The low levels of He₄H₅¹²⁺ as a centred tetrahedron with a larger concentric inverted tetrahedron

Nucleus 1 (charge 1) is at the origin; nuclei 2–5 (charge 2) are 2 from the origin along (1,1,1), (1,−1,−1), (−1,1,−1) and (−1,−1,1); nuclei 6–9 (charge 1) are 3 from the origin along (−1,−1,−1), (−1,1,1), (1,−1,1) and (1,1,−1). They are held fixed. An electron in ℝ³, at distances r₁, …, r₉ from them, has H = −½Δ − 1/r₁ − 2/r₂ − 2/r₃ − 2/r₄ − 2/r₅ − 1/r₆ − 1/r₇ − 1/r₈ − 1/r₉ in atomic units. Which levels lie below −3.51125, and in what order?

Bounds are rounded outwards (lower ones down, upper ones up). Gaps come from the printed bounds.

The point group Td makes the sites within {2–5} and {6–9} equivalent. Its 5 symmetry sectors are named here by a function that belongs to each, about the centroid, (s) being the invariant one; (x²−y²) is 2-fold, and (x,y,z) and (z(x²−y²)) are 3-fold. The second level of (s) is called 2(s). One s orbital on each of the 9 sites spans 3×(s) and 2×(x,y,z), and the 27 p orbitals span 2×(s), 5×(x,y,z), 2×(x²−y²) and 2×(z(x²−y²)).

The table gives the distances Rᵢⱼ and, from their unrounded values, the potential of the other charges Zⱼ and ⟨H⟩ (rounded up) in each nucleus's own 1s orbital.
site | to 1 | to 2–5 | to 6–9 | Σ Zⱼ/Rᵢⱼ | 1s energy
1 | – | 2 (×4) | 3 (×4) | 5.33 | −5.60
2 | 2 | 3.27 (×3) | 3 (×3), 5 | 3.54 | −5.53
6 | 3 | 3 (×3), 5 | 4.90 (×3) | 3.35 | −3.82

By Birman–Schwinger, the levels below −(2.65)²/2 are as many as the eigenvalues above 2.65 of Σ ZᵢPᵢₙ/n, where Zᵢ is site i's charge and Pᵢₙ projects on its shell n of Sturmians (hydrogen orbitals with exponent 2.65) in the inner product of −½Δ + 3.51125. Past shell N, replacing 1/n by 0 can only lower that count, and by 1/(N+1) only raise it. The larger count is finite once 13/(N+1) < 2.65, from N = 4 on. Interval arithmetic gives these numbers of levels in each sector, and of states in all:
N | (s) | (x,y,z) | (x²−y²) | others | states | time
2 | ≥0 | ≥0 | ≥0 | ≥0 | ≥0 | 6 ms
3 | ≥0 | ≥0 | ≥0 | ≥0 | ≥0 | 6 ms
4 | 1–18 | 0–30 | 0–13 | 0–14 | 1–174 | 30 ms
6 | 2–4 | 2–5 | 0–1 | 0–1 | 8–24 | 60 ms
8 | 3 | 2–3 | 1 | 0 | 11–14 | 0.1 s
12 | 3 | 3 | 1 | 0 | 14 | 1.8 s
So exactly 14 states, not counting spin, lie below −3.51125.

Moving the exponent from 2.65 until a count changes encloses each level E.
level | N=4 (0.3 s) | N=8 (0.7 s) | N=13 (6.9 s) | functions | last gap/(−E)
1(s) | [−8.84, −4.24] | [−6.12, −5.81] | [−5.981, −5.921] | 431 | 1%
2(s) | [−6.29, −2.48] | [−5.27, −4.56] | [−5.06, −4.91] | 431 | 3%
3(s) | [−5.80, −1.88] | [−4.09, −3.72] | [−4.008, −3.957] | 431 | 1%
1(x,y,z) | [−8.84, −3.28] | [−5.92, −5.19] | [−5.65, −5.49] | 1034 | 3%
2(x,y,z) | [−5.80, −2.42] | [−4.46, −4.21] | [−4.398, −4.363] | 1034 | 0.8%
3(x,y,z) | [−5.43, −1.59] | [−3.78, −3.40] | [−3.688, −3.653] | 1034 | 1%
1(x²−y²) | [−5.21, −2.08] | [−3.97, −3.82] | [−3.9481, −3.9423] | 607 | 0.1%
Of 15 pairs of levels in different sectors, these columns order 0, 11 and 15. N = 13 proves 1(s) < 1(x,y,z) < 2(s) < 2(x,y,z) < 3(s) < 1(x²−y²) < 3(x,y,z).

The first excitation, to 1(x,y,z), costs between 0.271 and 0.491.

With all lengths times 0.5, N = 13 gives 1(s) in [−10.623, −10.608], 1(x,y,z) in [−8.738, −8.701], 2(s) in [−6.792, −6.776], 2(x,y,z) in [−6.768, −6.744], 3(s) in [−5.593, −5.532], 1(x²−y²) in [−5.9940, −5.9914] and 3(x,y,z) in [−5.0775, −5.0721]. So on the way 3(s) crosses 1(x²−y²).